Lowest level of a quantum-well structure with 350 meV barriers

In this cross-section the outer rectangles reach to infinity. The inner columns are 8, 6 and 5 nm wide, and the inner rows, from the top, 5, 8 and 3 nm high.

  1    2   [3]  [4]   5
  6   [7]  [8]  [9]  10
[11] [12] [13] [14]  15
 16   17  [18]  19   20
 21   22   23   24   25

Brackets mark the well material, with V = 0 and effective mass m = 0.067. Elsewhere V = 350 meV and m = 0.1. Bound the lowest level E of −∇·c∇ + V in the plane, where c = (38.1/m) meV·nm², and its binding energy below the continuum of the quantum wells. Then bound the probabilities of some well-occupied rectangles.

Bounds, including those on the binding energy and probabilities, are rounded outwards (lower ones down, upper ones up). Gaps, binding energies and the probabilities' ranges come from the printed bounds.

In meV and nm, c = 568.7 in the well and 381.0 outside. Motion along any one column or row costs at least that line's one-dimensional lowest level ε.

line | well widths | ε ≥
column 1, 6, 11, 16, 21 | 8 nm | 45.3
column 2, 7, 12, 17, 22 | 13 nm | 21.6
column 3, 8, 13, 18, 23 | unbounded | 0
column 4, 9, 14, 19, 24 | unbounded | 0
column 5, 10, 15, 20, 25 | no well | 350
row 1, 2, 3, 4, 5 | 11 nm | 28.1
row 6, 7, 8, 9, 10 | 19 nm | 11.4
row 11, 12, 13, 14, 15 | unbounded | 0
row 16, 17, 18, 19, 20 | 6 nm | 67.4
row 21, 22, 23, 24, 25 | no well | 350

The outermost lines put the continuum's edge between 28.1636 and 28.1637. With ε as the potential along the other axis, and the smaller c throughout, the adiabatic bound is E ≥ 13.4 by columns and 13.8 by rows. Hard walls around an 11 nm strip give E ≤ 568.7×π²/121 ≤ 46.4, too high to show binding.

Hersch's method gives each shared border its own number p, and adds p∫ψ² over that border to the energy on one side and −p∫ψ² on the other, which changes nothing in total. Each rectangle then separates into intervals with these Robin coefficients at their ends (c∂ψ/∂n + pψ = 0), and E is at least the lowest rectangle's level. The table gives each interval's two coefficients and its ground state, with rounded constants and coordinates measured within the rectangle, and adds up the exact levels, each rounded down.

rectangle | x ends: ground state | y ends: ground state | level ≥
1 | (open, −48): exp(0.126x) | (−348, open): exp(−0.913y) | 350 − 6.1 − 317.9 = 26.0
2 | (48, −266): cosh(0.698x + 0.18) | (−230, open): exp(−0.604y) | 350 − 185.8 − 138.9 = 25.3
3 | (266, 24): sin(0.220x + 0.44) | (−50, open): exp(−0.0879y) | 27.5 − 4.4 = 23.1
4 | (−24, 352): sin(0.209(5−x) + 0.33) | (−30, open): exp(−0.0528y) | 24.8 − 1.6 = 23.2
5 | (−352, open): exp(−0.924x) | (−18, open): exp(−0.0472y) | 350 − 325.3 − 0.9 = 23.8
6 | (open, −266): exp(0.698x) | (−232, 348): sinh(0.608(5−y) + 0.80) | 350 − 185.8 − 141.1 = 23.1
7 | (266, −42): sin(0.0840x + 0.18) | (−24, 230): sin(0.184(5−y) + 0.43) | 4.0 + 19.1 = 23.1
8 | (42, 48): cos(0.156x − 0.44) | (2, 50): cos(0.127y − 0.028) | 13.8 + 9.1 = 22.9
9 | (−48, 354): sin(0.168(5−x) + 0.26) | (8, 30): cos(0.113y − 0.12) | 16.1 + 7.2 = 23.3
10 | (−354, open): exp(−0.929x) | (6, 18): cos(0.110y − 0.14) | 350 − 329.0 + 4.5 = 25.5
11 | (open, −100): exp(0.176x) | (352, 232): sin(0.269y + 0.41) | −17.6 + 41.0 = 23.4
12 | (100, −24): sin(0.0824x + 0.44) | (324, 24): sin(0.185y + 0.31) | 3.8 + 19.4 = 23.2
13 | (24, 62): cos(0.150x − 0.27) | (152, −2): sin(0.135y + 0.47) | 12.8 + 10.3 = 23.1
14 | (−62, 358): sin(0.137(5−x) + 0.21) | (284, −8): sin(0.148y + 0.29) | 10.6 + 12.5 = 23.1
15 | (−358, open): exp(−0.940x) | (314, −6): sin(0.160y + 0.19) | 350 − 336.4 + 9.7 = 23.3
16 | (open, −8): exp(0.0210x) | (352, −352): exp(0.924y) | 350 − 0.2 − 325.3 = 24.5
17 | (8, −136): cosh(0.359x + 0.059) | (256, −324): cosh(0.852y + 1.1) | 350 − 49.2 − 276.4 = 24.4
18 | (136, 208): cos(0.274x − 0.72) | (378, −152): sinh(0.180y + 0.28) | 42.7 − 18.5 = 24.2
19 | (−208, 160): cosh(0.547(5−x) + 1.0) | (226, −284): cosh(0.747y + 1.1) | 350 − 113.9 − 212.8 = 23.3
20 | (−160, open): exp(−0.420x) | (324, −314): sinh(0.824y + 2.1) | 350 − 67.2 − 258.7 = 24.1
21 | (open, 0): 1 | (open, −352): exp(0.924y) | 350 − 325.3 = 24.7
22 | (0, −242): cosh(0.635x) | (open, −256): exp(0.672y) | 350 − 153.8 − 172.1 = 24.1
23 | (242, 270): sin(0.360(6−x) + 0.47) | (open, −378): exp(0.992y) | 350 + 49.2 − 375.1 = 24.1
24 | (−270, 140): cosh(0.709(5−x) + 0.57) | (open, −226): exp(0.593y) | 350 − 191.6 − 134.1 = 24.3
25 | (−140, open): exp(−0.367x) | (open, −324): exp(0.850y) | 350 − 51.5 − 275.6 = 22.9

Hence E ≥ 22.9, set by rectangles 8 and 25. Subdividing tightens this. Each row below uses the optimal p on its grid for the lower bound, and Rayleigh–Ritz with piecewise biquadratic functions for the upper one. Those end in exponential tails.

parts per inner side | per open side | numbers p | lower | upper | gap/binding | time
1 | 1 | 40 | 23.22 | 25.94 | 70% | 6 ms
2 | 2 | 180 | 23.97 | 24.50 | 14% | 20 ms
4 | 4 | 760 | 24.20 | 24.32 | 3.1% | 70 ms
8 | 8 | 3120 | 24.273 | 24.302 | 0.75% | 0.3 s
16 | 17 | 13284 | 24.2931 | 24.3004 | 0.19% | 3.3 s

It binds by 3.8632 to 3.8706 meV (the table divides by the first), where the adiabatic bound allows 14.4 and the certificate 5.3.

Add a potential ±v where the ground state has probability P. As a trial state it gives E(±v) ≤ E ± vP, so with E ≤ 24.3004, Hersch's lower bounds on E(+v) and E(−v) confine P.

place | v | E(+v) ≥ | E(−v) ≥ | proved range of P | best trial state
13 | 2 | 24.6888 | 23.8340 | 19.4% to 23.4% | 21.4%
8 | 2 | 24.6052 | 23.9301 | 15.2% to 18.6% | 16.9%
12 | 2 | 24.5756 | 23.9447 | 13.7% to 17.8% | 15.7%
3 | 2 | 24.5142 | 23.9949 | 10.6% to 15.3% | 12.9%
the barrier | 5 | 24.3375 | 24.2073 | 0.7% to 1.9% | 1.3%